A one-dimensional cluster A₂B₂ with contact forces

The real line holds two bosons A of mass 1 and two bosons B of mass 3. H = Σpᵢ²/2mᵢ + Σgᵢⱼδ(xᵢ − xⱼ) over six pairs (ħ = 1), where g(AA) = −2, g(AB) = −2 and g(BB) = 1. Is A₂B₂ stable, and where is the bottom E of its spectrum?

Decimal bounds, including those on the margin of stability, are rounded outwards (lower ones down, upper ones up). Percentages come from the printed bounds.

A pair of reduced mass μ has the cusp exp(−κ|x|), with κ = −μg: κ(AA) = 2 × 1/2 = 1, κ(AB) = 2 × 3/4 = 3/2 and κ(BB) = −1 × 3/2 = −3/2. So A₂ is bound at −½ × 1 × 2 = −1 and AB is bound at −½ × 3/2 × 2 = −3/2.

Hall–Post: the internal kinetic energy is the sum of the pairs' relative ones with weights (mᵢ + mⱼ)/8, and each weight divides that pair's energy. Dropping the BB repulsion leaves E ≥ −1/(1/4) − 4 × (3/2)/(1/2) = −16.

Barta: E is at least the least Hψ/ψ of any positive ψ. The product ψ of the six cusps cancels every δ, and decays in each gap at the rate a = Σκ of the pairs spanning it. With vᵢ = −∂ᵢ ln ψ/mᵢ, the four orderings up to reflection have
ordering | a | v | Hψ/ψ = −Σ½mv² | probability
AABB | 4, 6, 3/2 | −4, −2, 3/2, 1/2 | −8 − 2 − 27/8 − 3/8 = −55/4 | 20/141
ABAB | 4, 5/2, 3/2 | −4, 1/2, 1, 1/2 | −8 − 3/8 − 1/2 − 3/8 = −37/4 | 16/47
ABBA | 4, 5/2, 4 | −4, 1/2, −1/2, 4 | −8 − 3/8 − 3/8 − 8 = −67/4 | 3/47
BAAB | 3/2, 5/2, 3/2 | −1/2, −1, 1, 1/2 | −3/8 − 1/2 − 1/2 − 3/8 = −7/4 | 64/141
The least value, in ABBA, proves E ≥ −67/4 = −16.7500. The probabilities go as 1/Πa, halved for ABBA and BAAB with no separate mirror image, and averaging gives E ≤ −1309/188 ≤ −6.9627.

The v need not be a gradient. Squaring ∂ᵢ + mᵢvᵢ proves E ≥ −max Σ½mv² whenever the separation speeds of two neighbours, before and after their exchange, add up to at least −2g: 4 for AA, 4 for AB and −2 for BB. The optimum rounds to this, with v reversed and negated in mirror images.
ordering | v | Σ½mv²
AABB | −3.47, −1.47, 1.32, 0.32 | 9.8681
ABAB | −3.66, −0.38, 0.83, 1.31 | 9.833
ABBA | −3.02, 0.5, −0.5, 3.02 | 9.8704
BAAB | −1.72, −1, 1, 1.72 | 9.8752
In ABAB, for instance, AB has 3.28 + 0.72 = 4 with BAAB, BA has 1.21 + 2.79 = 4 with AABB and AB has 0.48 + 3.52 = 4 with ABBA. Hence E ≥ −9.8752.

For an upper bound, let the rate in a gap depend freely on the two groups that it separates: a = 3.6 for A–AB₂, 3.1 for B–A₂B, 5.6 for A₂–B₂ and 3.9 for AB–AB.
ordering | probability, rounded to sum to 1 | v | Σ½mv² | contacts Σga
AABB | 0.2572 | −3.6, −2, 5/6, 31/30 | 11.12 | −7.2 − 11.2 + 3.1 = −15.3
ABAB | 0.3693 | −3.6, −0.1, 0.8, 31/30 | 8.417 | −7.2 − 7.8 − 6.2 = −21.2
ABBA | 0.1590 | −3.6, −0.1, 0.1, 3.6 | 12.99 | −7.2 + 3.9 − 7.2 = −10.5
BAAB | 0.2145 | −31/30, −0.8, 0.8, 31/30 | 3.843 | −6.2 − 7.8 − 6.2 = −20.2
The unrounded entries give E ≤ −8.9072, and sums of 3, 8 and 24 such functions, with identical particles told apart and then symmetrized, give −9.0823, −9.1787 and −9.2004 (1.4 s).

Against E ≤ −9.2004, relative gaps are 74% for Hall–Post, 82% for Barta and 7.1% for the unrounded v, whose bound is −9.8577 (10 ms). Dropping the BB repulsion lowers that to −11.001. Uncertified, the optimum's multipliers (and the trial state) give probability 0.335 (0.376) to ABAB, 0.326 (0.278) to AABB and 0.119 (0.177) to BAAB, the trial state's three likeliest orderings, while ⟨δ⟩ is 1.86 (1.81) for AA, 2.08 (2.00) for AB and 0.65 (1.22) for BB.

The same bound on the fragments gives thresholds of at least −5.3394 for B + A₂B, at least −3.2750 for A + AB₂, −3 for AB + AB and −1 for A₂ + B₂. So A₂B₂ is stable, by at least 3.8610, or about 42% of |E|.